Bounds on LiHe₂⁵⁺ (line, R = 2 bohr) carried over from other molecules

Two electrons move in the continuum around fixed nuclei: He(1), Li and He(2) lie on a line in that order, with spacing R, where R = 2. In atomic units Ĥ = h₁ + h₂ + 1/r₁₂, with h = −∇²/2 − 2/r_He(1) − 3/r_Li − 2/r_He(2). Energies omit the nuclear repulsion, 2·6/2 + 4/4 = 7. The point group is D∞h, of whose rotations about the z axis only multiples of 45° are used to sort the states. How well do certified results for other charges and sizes bound the energy E of its lowest singlet and triplet, with no new integral?

Bounds are rounded outwards (lower ones down, upper ones up), with L/κ and its weighted sum rounded down and the cost of missing charge up. Percentages come from the printed numbers.

Let another molecule have the certified lower bound L, and fit on some of these centres when enlarged κ times. Scaling gives κT − ΣZ/r + 1/r₁₂ ≥ L/κ with its charges Z, where T is the kinetic energy. Averaging over equivalent placings shares those charges out. From a library of solved molecules of comparable charge and size, a linear program picks some, with weights w that use no more repulsion than Ĥ has (Σw ≤ 1), and leave a share t = 1 − Σwκ ≥ 0 of T. If charges totalling z are missing once w is rounded down, they and tT are bounded like a hydrogenic atom, which costs z²/t for singlets and 5z²/(8t) for triplets. Then E is at least Σ wL/κ less that cost. Each row names a molecule, its charges and the centres that it is put on, and κ is the first two centres' distance here over that in the molecule (rounded up if irrational).

singlets of diatomics | L | κ | Z at He(1) | Z at Li | L/κ | w
Li₂⁴⁺ (3, 3) on He(1), Li | −11.539 | 2/2 = 1 | 1.5 | 3 | −11.539 | 0.125
Li₂⁴⁺ (3, 3) on He(1), Li | −10.670 | 2/3 = 2/3 | 1.5 | 3 | −16.005 | 0.5625
Be₂⁶⁺ (4, 4) on He(1), He(2) | −18.805 | 4/2.5 = 1.6 | 4 | 0 | −11.754 | 0.125
B₂⁸⁺ (5, 5) on He(1), Li | −32.327 | 2/1.25 = 1.6 | 2.5 | 5 | −20.205 | 0.1875
weighted sum |  | 1 | 2 | 3 | −15.7029 | 1

No charge is missing, so E ≥ −15.7029.

singlets of up to three centres | L | κ | Z at He(1) | Z at Li | L/κ | w
BeLiHe⁷⁺ (3, 4, 2) on He(1), Li, He(2) | −20.364 | 2/1.5 = 4/3 | 2.5 | 4 | −15.273 | 13/28
Be₂Li⁹⁺ (4, 4, 3) on He(1), Li, He(2) | −25.605 | 2/1.25 = 1.6 | 3.5 | 4 | −16.004 | 5/28
Li₂⁴⁺ (3, 3) on He(1), Li | −10.670 | 2/3 = 2/3 | 1.5 | 3 | −16.005 | 1/7
weighted sum |  | 1 | 2 | 3 | −12.2354 | 11/14

No charge is missing, so E ≥ −12.2354. From above, the library's best singlet trial function for this shape, that of LiHeH⁴⁺ (2, 3, 1) on He(1), Li, He(2), with κ = 1, has T ≤ 7.177, 1/r₁₂ ≤ 1.535 and Σ1/r ≥ 1.053 at He(1), 5.307 at Li and 0.985 at He(2), so E ≤ 7.177 + (1.535 − 2·1.053 − 3·5.307 − 2·0.985) ≤ −11.285.

triplets of diatomics | L | κ | Z at He(1) | Z at Li | L/κ | w
BeLi⁵⁺ (4, 3) on He(1), Li | −15.518 | 2/2 = 1 | 2 | 3 | −15.518 | 1
weighted sum |  | 1 | 2 | 3 | −15.5180 | 1

No charge is missing, so E ≥ −15.5180.

triplets of up to three centres | L | κ | Z at He(1) | Z at Li | L/κ | w
BHe₂⁷⁺ (2, 5, 2) on He(1), Li, He(2) | −20.802 | 2/1.5 = 4/3 | 2 | 5 | −15.602 | 0.221
Li₃⁷⁺ (3, 3, 3) on He(1), Li, He(2) | −15.531 | 2/1.5 = 4/3 | 3 | 3 | −11.649 | 0.471
BLi⁶⁺ (5, 3) on Li, He(1) | −19.815 | 2/2.5 = 0.8 | 1.5 | 5 | −24.769 | 0.096
weighted sum |  | 1874/1875 | 1.999 | 2.998 | −11.3126 | 0.788

With z = 2·0.001 + 0.002 and t = 1/1875, E ≥ −11.3126 − 0.0188 = −11.3314. From above, the library's best triplet trial function for this shape, that of LiHeH⁴⁺ (2, 3, 1) on He(1), Li, He(2), with κ = 1, has T ≤ 6.620, 1/r₁₂ ≤ 0.523 and Σ1/r ≥ 2.500 at He(1), 3.544 at Li and 0.761 at He(2), so E ≤ 6.620 + (0.523 − 2·2.500 − 3·3.544 − 2·0.761) ≤ −10.011.

Solving this system directly shows the losses. In brackets is each bound's distance from the direct upper bound, relative to the ionization energy (the ion's ground energy, from a separate trial function, less this level's upper bound: −6.503 + 11.303 = 4.800 for ¹Σg⁺, −6.503 + 10.055 = 3.552 for ³Σu⁺):

spin | direct enclosure | direct, without electron repulsion | carried lower bounds | carried upper bound
singlet | [−11.3034945, −11.3034501] | −13.010 (36%) | −15.7029 (92%), −12.2354 (19%) | −11.285 (0.38%)
triplet | [−10.0551877, −10.0551719] | −10.606 (16%) | −15.5180 (154%), −11.3314 (36%) | −10.011 (1.2%)